Building a superpotential for a sum of two powers in two dimensions, one function at a time

In the continuum in two dimensions, H = −∇² + V(r) (ħ = 1, mass ½), with V(r) = r⁴ + 15√r. Bound the lowest level E with m = 0 and with |m| = 2 by factorizing H. Errors are relative to the kinetic energy.

Bounds are rounded outwards (lower ones down, upper ones up). Errors come from the printed numbers, unless stated otherwise.

For m = 0 and any φ(r), let A = d/dr − 1/(2r) + φ. On reduced radial functions H = A†A + L, where L = V + φ′ + φ/r − φ², so E ≥ inf L (Barta), as A†A ≥ 0. If the solution of Au = 0 has a finite norm and energy, it gives the upper bound ⟨L⟩. Maximizing inf L is a convex problem. Of 36 candidate terms, each step adds the one that does best and can be rounded and proved in interval arithmetic, with near ties going to the shorter formula. A few of the others, picked by rank, are compared with it, using unrounded and uncertified optima. The tables give each step's bounds, L at a few radii, and the time to round and prove the lower bound. Errors are measured from the middle of the node count's interval.

1. Alone, √r leaves an error of 21%. Using √(0.1 + r) instead would make it 1.5 times as large, and using r e^(−r) instead would make it 2.0 times as large. With φ = 2.4√r, L = 3.6/√r + 15√r − 5.76r + r⁴ ≥ 12.87, tightest at r ≈ 0.47. Here u = √r exp(−1.6r^(3/2)).
2. Adding r/√(4 + r²) removes 73% of the error. That gain would be 99% as large with r e^(−0.5r), 7.6% with r^(1/4) and under 1% with 1/√r. With φ = 1.5√r + 2.5r/√(4 + r²), L = 2.25/√r + 15√r − 2.25r + r⁴ + 5/√(4 + r²) − 7.5r^(3/2)/√(4 + r²) − 6.25r²/(4 + r²) − 2.5r²/(4 + r²)^(3/2) ≥ 13.34, tightest at r ≈ 0.25 and 0.85. Here u = √r exp(−r^(3/2) − 2.5√(4 + r²)).
3. Adding r/√(0.04 + r²) removes 47% of the error. That gain would be 94% as large with r/(0.01 + r²), under 1% with 1/(1 + r) and under 1% with 1/√r. With φ = 0.2√r + 4.28r/√(4 + r²) + 0.498r/√(0.04 + r²), φ′ = 0.1/√r + 17.12/(4 + r²)^(3/2) + 2.49/(1 + 25r²)^(3/2) and L ≥ 13.42, tightest at r ≈ 0.023, 0.31 and 0.86.

A validated node count gives 13.51181 < E < 13.51182, with a kinetic energy near 3.04.
step | lower | error | upper | error | L(0.04) | L(0.22) | L(0.47) | L(0.8) | L(1) | time
1 | 12.87 | 21% | 13.563 | 1.7% | 20.77 | 13.45 | 12.88 | 13.24 | 13.84 | 10 ms
2 | 13.34 | 5.7% | 13.5196 | 0.26% | 16.63 | 13.35 | 13.42 | 13.35 | 13.41 | 40 ms
3 | 13.42 | 3.0% | 13.5194 | 0.25% | 13.518 | 13.474 | 13.473 | 13.431 | 13.480 | 90 ms

Refitting without one term multiplies the final unrounded error by 6.0 (√r), 3.3 (r/√(4 + r²)) and 1.9 (r/√(0.04 + r²)). At step 3 the dual optimum (uncertified), the lowest-energy distribution that these terms can't rule out, puts probabilities 0.014, 0.605 and 0.381 at r ≈ 0.0268, 0.286 and 0.880. Its ⟨r⟩ ≈ 0.509 and ⟨V⟩ ≈ 10.5 compare with the true 0.506 and 10.5.

For |m| = 2, L = V + φ′ + 5φ/r − φ².

1. Alone, √r leaves an error of 16%. Using r e^(−0.5r) instead would make it 1.1 times as large, and using √(0.2 + r) instead would make it 1.2 times as large. With φ = 2.5√r, L = 13.75/√r + 15√r − 6.25r + r⁴ ≥ 23.42, tightest at r ≈ 1.1. Here u = r^(5/2) exp(−5r^(3/2)/3).
2. Adding r² removes 96% of the error. That gain would be 96% as large with r^(3/2). With φ = 1.77√r + 0.723r², L = 9.735/√r + 15√r + 1.9281r − 2.55942r^(5/2) + 0.477271r⁴ ≥ 24.571, tightest at r ≈ 0.84 and 1.4. Here u = r^(5/2) exp(−1.18r^(3/2) − 0.241r³).
3. Adding r e^(−5r) removes 57% of the error. That gain would be 86% as large with r e^(−4r²). With φ = 1.78√r + 0.711r² − 1.9r e^(−5r), L = 9.79/√r + 15√r + 1.8086r − 2.53116r^(5/2) + 0.494479r⁴ − 11.4e^(−5r) + 9.5r e^(−5r) + 6.764r^(3/2) e^(−5r) + 2.7018r³e^(−5r) − 3.61r²e^(−10r) ≥ 24.599, tightest at r ≈ 0.63 and 1.3.

A validated node count gives 24.620154 < E < 24.620155, with a kinetic energy near 7.56.
step | lower | error | upper | error | L(0.4) | L(0.73) | L(1) | L(1.4) | L(2) | time
1 | 23.42 | 16% | 24.99 | 4.9% | 28.75 | 24.63 | 23.50 | 24.46 | 34.44 | 10 ms
2 | 24.571 | 0.65% | 24.62110 | 0.013% | 25.404 | 24.588 | 24.581 | 24.573 | 25.111 | 30 ms
3 | 24.599 | 0.28% | 24.62046 | 0.0040% | 24.662 | 24.602 | 24.613 | 24.603 | 25.348 | 70 ms

At step 3 the dual optimum (uncertified), the lowest-energy distribution that these terms can't rule out, puts probabilities 0.3978 and 0.6022 at r ≈ 0.6540 and 1.314. Its ⟨r⟩ ≈ 1.05 and ⟨V⟩ ≈ 17.0 compare with the true 1.05 and 17.1.

These factorizations alone put the excitation energy between 11.07 and 11.21.